Free energy of the lattice gas with at most three particles to a bond on the square-kagome lattice

The infinite square-kagome lattice has sites A to F in each cell (x,y). The bonds are A–B, A–C, A–D, A–F(0,−1), B–C(1,0), B–E, B–F(0,−1), C–D, C–E(−1,0), D–E, D–F, E–F and their translates, where a bare letter means cell 0. Each site holds n = 0 to 3 particles, and cᵢⱼ is 1 if nᵢ + nⱼ > 3 and otherwise 0. The Boltzmann weight has a factor (1 − cᵢⱼ) for each bond and 4^nᵢ for each site. Z sums these weights on a box of N sites with free boundaries. Bound p = lim (ln Z)/N, which is −βf per site.

Bounds are rounded outwards (lower ones down, upper ones up). Gaps and percentages come from the printed numbers.

Give the states 0, 1, 2, 3 independent probabilities (1/5, 4/5, 0, 0) on A, B, D and E; (1/21, 4/21, 16/21, 0) on C and F, which breaks no exclusion. By Gibbs–Bogoliubov, p is at least any state's entropy plus its mean log weight, here 0.55627 + (116/105) ln 4, so p ≥ 2.0877.

Order the sites by y, then x, then letter, and write the weight as a product of one factor W per site, which depends on that site and on a few earlier ones, its shield. Summing over the last site turns its W into a number R(shield), and so on backwards, so each site multiplies Z by between min R and max R. Moving a positive factor from some sites in one W to their translates in another leaves p unchanged, and can make R more even. Each site is numbered 0, and its shield 1, 2, … is the first k of its list, but always includes those before the semicolon, with which it interacts.
A: F(0,−1); B(−1,0), E(−1,0), F(1,−1), F(−1,0)
B: A, F(0,−1); F(1,−1), B(−1,0), E(−1,0)
C: A, E(−1,0), B(−1,0); B, F(1,−1)
D: C, A; B, F(1,−1), F(−1,0)
E: D, B; F(1,−1), F(−1,0), F(2,−1)
F: E, D; F(−1,0), F(1,−1), F(−2,0)
States that break an exclusion within the shield cannot occur, and are left out.

With nothing moved, only the sites that interact with site 0 matter.
A: W = (1 − c₀₁) · 4^n₀, so R(0) = 1 + 4 + 16 + 64 = 85, R(1) = 1 + 4 + 16 = 21, R(2) = 1 + 4 = 5, R(3) = 1.
B: With the exclusion already obeyed on 1–2, W = (1 − c₀₁)(1 − c₀₂) · 4^n₀, so R(00) = 1 + 4 + 16 + 64 = 85, R(01) = R(10) = R(11) = 1 + 4 + 16 = 21, R(03) = R(30) = 1, and otherwise R = 5.
C: With the exclusion already obeyed on 2–3, W = (1 − c₀₁)(1 − c₀₂)(1 − c₀₃) · 4^n₀. The 40 sums run from R(003) = 1 to R(000) = 1 + 4 + 16 + 64 = 85.
D: With the exclusion already obeyed on 1–2, W = (1 − c₀₁)(1 − c₀₂) · 4^n₀, so R(00) = 1 + 4 + 16 + 64 = 85, R(01) = R(10) = R(11) = 1 + 4 + 16 = 21, R(03) = R(30) = 1, and otherwise R = 5.
E: W = (1 − c₀₁)(1 − c₀₂) · 4^n₀, so R(00) = 1 + 4 + 16 + 64 = 85, R(01) = R(10) = R(11) = 1 + 4 + 16 = 21, R(02) = R(12) = R(20) = R(21) = R(22) = 1 + 4 = 5, and otherwise R = 1.
F: With the exclusion already obeyed on 1–2, W = (1 − c₀₁)(1 − c₀₂) · 4^n₀, so R(00) = 1 + 4 + 16 + 64 = 85, R(01) = R(10) = R(11) = 1 + 4 + 16 = 21, R(03) = R(30) = 1, and otherwise R = 5.
Hence 1 × 1 × 1 × 1 × 1 × 1 ≤ e^(6p) ≤ 85 × 85 × 85 × 85 × 85 × 85, and 0.000 ≤ p ≤ 4.443.

At k = 1, move factors from 1 of A to 0 of F; 2 of C to 0 of E; 1 of B to 0 of A; 2 of B to 0 of F; 1 of C to 0 of A; 3 of C to 0 of B; 2 of D to 0 of A; 1 of D to 0 of C; 2 of F to 0 of D and 1 of F to 0 of E.
A: W = (1 − c₀₁) · 4^n₀ · (3/2)^n₁ · (5/7)^(2n₀²) · (5/6)^(n₀²), so R(0) = 1 + 1.701 + 0.523 + 0.029 = 3.253, R(1) = 1.500 + 2.551 + 0.784 = 4.835, R(2) = 2.250 + 3.827 = 6.077, R(3) = 3.375.
B: With the exclusion already obeyed on 1–2, W = (1 − c₀₁)(1 − c₀₂) · 4^n₀ · (7/5)^(n₁² + n₂²) · (5/6)^(n₀²), so R(00) = 1 + 3.33 + 7.72 + 12.40 = 24.45, R(01) = R(10) = 1.40 + 4.67 + 10.80 = 16.87, R(02) = R(20) = 3.84 + 12.81 = 16.65, R(03) = R(30) = 20.66, R(11) = 1.960 + 6.533 + 15.123 ≈ 23.62, R(12) = R(21) = 5.38 + 17.93 = 23.31.
C: With the exclusion already obeyed on 2–3, W = (1 − c₀₁)(1 − c₀₂)(1 − c₀₃) · 4^n₀ · (7/4)^n₂ · (6/5)^(n₁² + n₃²) · (5/7)^(n₀²). The 40 sums run from R(003) = 5.160 to R(221) = 7.62 + 21.77 = 29.39.
D: With the exclusion already obeyed on 1–2, W = (1 − c₀₁)(1 − c₀₂) · 4^n₀ · (7/5)^(n₁² + n₂²) · (5/6)^(n₀²), so R(00) = 1 + 3.33 + 7.72 + 12.40 = 24.45, R(01) = R(10) = 1.40 + 4.67 + 10.80 = 16.87, R(02) = R(20) = 3.84 + 12.81 = 16.65, R(03) = R(30) = 20.66, R(11) = 1.960 + 6.533 + 15.123 ≈ 23.62, R(12) = R(21) = 5.38 + 17.93 = 23.31.
E: W = (1 − c₀₁)(1 − c₀₂) · 4^n₀ · (4/7)^n₀ · (5/6)^(n₀²), so R(00) = 1 + 1.905 + 2.520 + 2.314 = 7.739, R(01) = R(10) = R(11) = 1 + 1.9048 + 2.5195 ≈ 5.424, R(02) = R(12) = R(20) = R(21) = R(22) = 1 + 1.905 = 2.905, and otherwise R = 1.000.
F: With the exclusion already obeyed on 1–2, W = (1 − c₀₁)(1 − c₀₂) · 4^n₀ · (2/3)^n₀ · (5/7)^(n₀²) · (6/5)^(n₁² + n₂²), so R(00) = 1 + 1.905 + 1.851 + 0.918 = 5.674, R(01) = R(10) = 1.200 + 2.286 + 2.221 = 5.707, R(02) = R(20) = 2.0736 + 3.9497 ≈ 6.023, R(03) = R(30) = 5.160, R(11) = 1.44000 + 2.74286 + 2.66556 ≈ 6.848, R(12) = R(21) = 2.488 + 4.740 = 7.228.
Hence, rounding outwards, 3.252 × 16.64 × 5.159 × 16.64 × 1.000 × 5.159 ≤ e^(6p) ≤ 6.077 × 24.46 × 29.40 × 24.46 × 7.739 × 7.228, and 1.680 ≤ p ≤ 2.601.

Next, arbitrary moved factors are optimized for each side separately, the lower one by a local search. The upper bound is then the Markov entropy decomposition, which replaces the entropy per site by that of a site given its shield. Gaps are relative to Δ ≈ 2.26, the midpoint of the best bounds.
k | shield states | p ≥ | p ≤ | gap/Δ | time
1 | 90 | 2.235 | 2.303 | 3.0% | 0.3 s
2 | 102 | 2.235 | 2.303 | 3.0% | 0.3 s
3 | 254 | 2.252 | 2.275 | 1.0% | 0.5 s
4 | 956 | 2.259 | 2.272 | 0.58% | 3 s
5 | 3,424 | 2.2595 | 2.2671 | 0.34% | 21 s

The Bethe approximation, 2.3069, lies 1.8% of Δ above the best upper bound. At k = 3, the upper bound is 4.443 with nothing moved, 2.319 with one-site factors, 2.276 with pairs and 2.275 with triples, as with all factors.

The local distribution that attains the k = 5 upper bound has, uncertified, ⟨nᵢ⟩ = 1.103, against 1.105 in the product state. With the weight 4^(nᵢ) changed to w^(nᵢ), w = 40/11 gives p ≤ 2.1628 and w = 22/5 gives p ≤ 2.3730. As p is convex in ln w, with slope ⟨nᵢ⟩, chords to p ≥ 2.2595 prove 1.01 ≤ ⟨nᵢ⟩ ≤ 1.20, averaged over sites. For the entropy s = p − ⟨nᵢ⟩ ln(4) that means 0.59 ≤ s ≤ 0.87, out of ln 4 = 1.386.